Band bottom of a hexagonal array of quantum dots with plane group p3

A particle in the infinite continuum has H = −∇²/(4π²) + V. The cell is spanned by two unit vectors 120° apart. With centres in fractional coordinates, V = −12 in discs of radius 0.07 centred at (0.3, 0.1), (0.8, 0.7) and (0.9, 0.2); V = −12 in discs of radius 0.11 centred at (0.15, 0.65), (0.35, 1/2) and (1/2, 0.85); and V = 0 elsewhere. Bound its least energy E₀.

Bounds are rounded outwards (lower ones down, upper ones up), and each term in a sum's upper bound is rounded up. Percentage widths come from the printed numbers.

The discs fill f = 3×π×0.07²/(√3/2) ≈ 0.053326 and 3×π×0.11²/(√3/2) ≈ 0.13168 of the cell. So ⟨V⟩ ≈ −2.2201, its variance is σ² ≈ 21.712, and −12 ≤ E₀ ≤ −2.22. Wave vectors are listed in the reciprocal basis, so exp(2πi G·r) is periodic for integers G = (h, j), and |G|² = (4/3)[h² + hj + j²]. The ground state is periodic, and every wave but the constant has kinetic energy t = |G|² ≥ 4/3. Temple's bound fails, since 4/3 − 12 doesn't exceed ⟨V⟩. Capping all those t at 4/3 lowers H to 4/3 + V minus 4/3 times the projector on the constant. So E is a lower bound if 4/3 + V − E is positive, with harmonic mean at least 4/3. At E = −10.94 that mean is 1/(0.053326/(4/3 − 1.06) + 0.13168/(4/3 − 1.06) + 0.814994/(4/3 + 10.94)) ≈ 1.345.

The Fourier coefficients are V(G) = Σ V f F S, where F = 2J₁(x)/x at x = 2π|G| × radius, and S is the mean of exp(−2πi G·r) over the centres. Let w sum |V(G)|² over a set of equivalent G, so that by Parseval the w total σ². Off the constant, H ≥ t − 12, so by the Schur complement any E below −32/3 with Σ w/(t − 12 − E) ≤ ⟨V⟩ − E is a lower bound. Try E = −11.13, with F and w calculated from unrounded values:

G | count | t | x | F | S | w | w/(t − 0.87) ≤
(1, 0) | 6 | 4/3 | 0.51, 0.80 | 0.968, 0.922 | 0.270 + 0.196i, −0.333 − 0.539i | 3.2617 | 7.040
(1, 1) | 6 | 4 | 0.88, 1.38 | 0.906, 0.779 | −0.333 − 0.392i, 0.103 + 0.317i | 0.186 | 0.060
(2, 0) | 6 | 16/3 | 1.02, 1.60 | 0.876, 0.714 | −0.436 + 0.709i, 0.127 | 1.01 | 0.227
(1, 2) | 6 | 28/3 | 1.34, 2.11 | 0.791, 0.537 | −0.333 − 0.634i, −0.410 − 0.690i | 6.528 | 0.772
(2, 1) | 6 | 28/3 | 1.34, 2.11 | 0.791, 0.537 | 0.127, 0.616 + 0.056i | 2.082 | 0.247
(3, 0) | 6 | 12 | 1.52, 2.39 | 0.737, 0.436 | −0.103 + 0.317i, −0.333 − 0.206i | 0.464 | 0.042
(2, 2) | 6 | 16 | 1.76, 2.76 | 0.660, 0.305 | 0.539, −0.476 + 0.830i | 0.959 | 0.064
(1, 3) | 6 | 52/3 | 1.83, 2.88 | 0.636, 0.266 | −0.333 + 0.392i, 0.783 − 0.029i | 0.355 | 0.022
(3, 1) | 6 | 52/3 | 1.83, 2.88 | 0.636, 0.266 | 0.873, −0.243 − 0.363i | 0.522 | 0.032

The remaining 6.344, or 29% of σ², has t ≥ 64/3 and adds at most 0.311. The total, 8.817, is under ⟨V⟩ − E ≥ 8.909, so E₀ ≥ −11.13, which is worse than −10.94.

Now keep all waves below t = Λ, and write [g] for a function's matrix in them. Schur's bound subtracts ([V²] − [V]²)/(Λ − 12 − E) from [V]. Capping the kinetic energy at Λ replaces [V] by [1/(Λ + V − E)]⁻¹ − Λ + E, since a positive g is at least [1/g]⁻¹. Either way, E is a lower bound if t plus that matrix has no eigenvalue below E.

waves | Λ | Ritz (upper) | Schur | capped | width/(⟨V⟩ − E₀) | time
1 | 4/3 | −2.22 | −12.74 | −10.94 | 191% | 5 ms
7 | 4 | −4.23 | −12.32 | −9.53 | 116% | 6 ms
19 | 28/3 | −4.65 | −9.68 | −7.86 | 70% | 8 ms
73 | 28 | −6.72 | −7.04 | −6.98 | 5.7% | 31 ms
199 | 76 | −6.769 | −6.839 | −6.832 | 1.4% | 0.2 s
595 | 676/3 | −6.784 | −6.798 | −6.798 | 0.31% | 3.2 s

So −6.798 ≤ E₀ ≤ −6.784. The table's percentages take ⟨V⟩ − E₀ as 4.5639. From 73 waves on, the width falls about as Λ^−1.4. The Ritz state has kinetic energy 2.7, and 0.036% and 79% of its weight in the two sets of discs, which fill 5.3% and 13%.

Second-order perturbation theory has Σw/t ≈ 2.446 + 0.047 + 0.189 + 0.699 + 0.223 + 0.039 + 0.060 + 0.020 + 0.030, plus at most 0.298. Its energy, in [−6.28, −5.97], is provably too high.

At other strengths:

V scaled by | ⟨V⟩ | capped, one wave | E₀ from 199 waves
−1 | 2.22 | 0.22 | [0.811, 0.823]
0.25 | −0.56 | −2.04 | [−0.888, −0.883]
1 | −2.22 | −10.94 | [−6.832, −6.769]
4 | −8.88 | −46.92 | [−40.10, −39.68]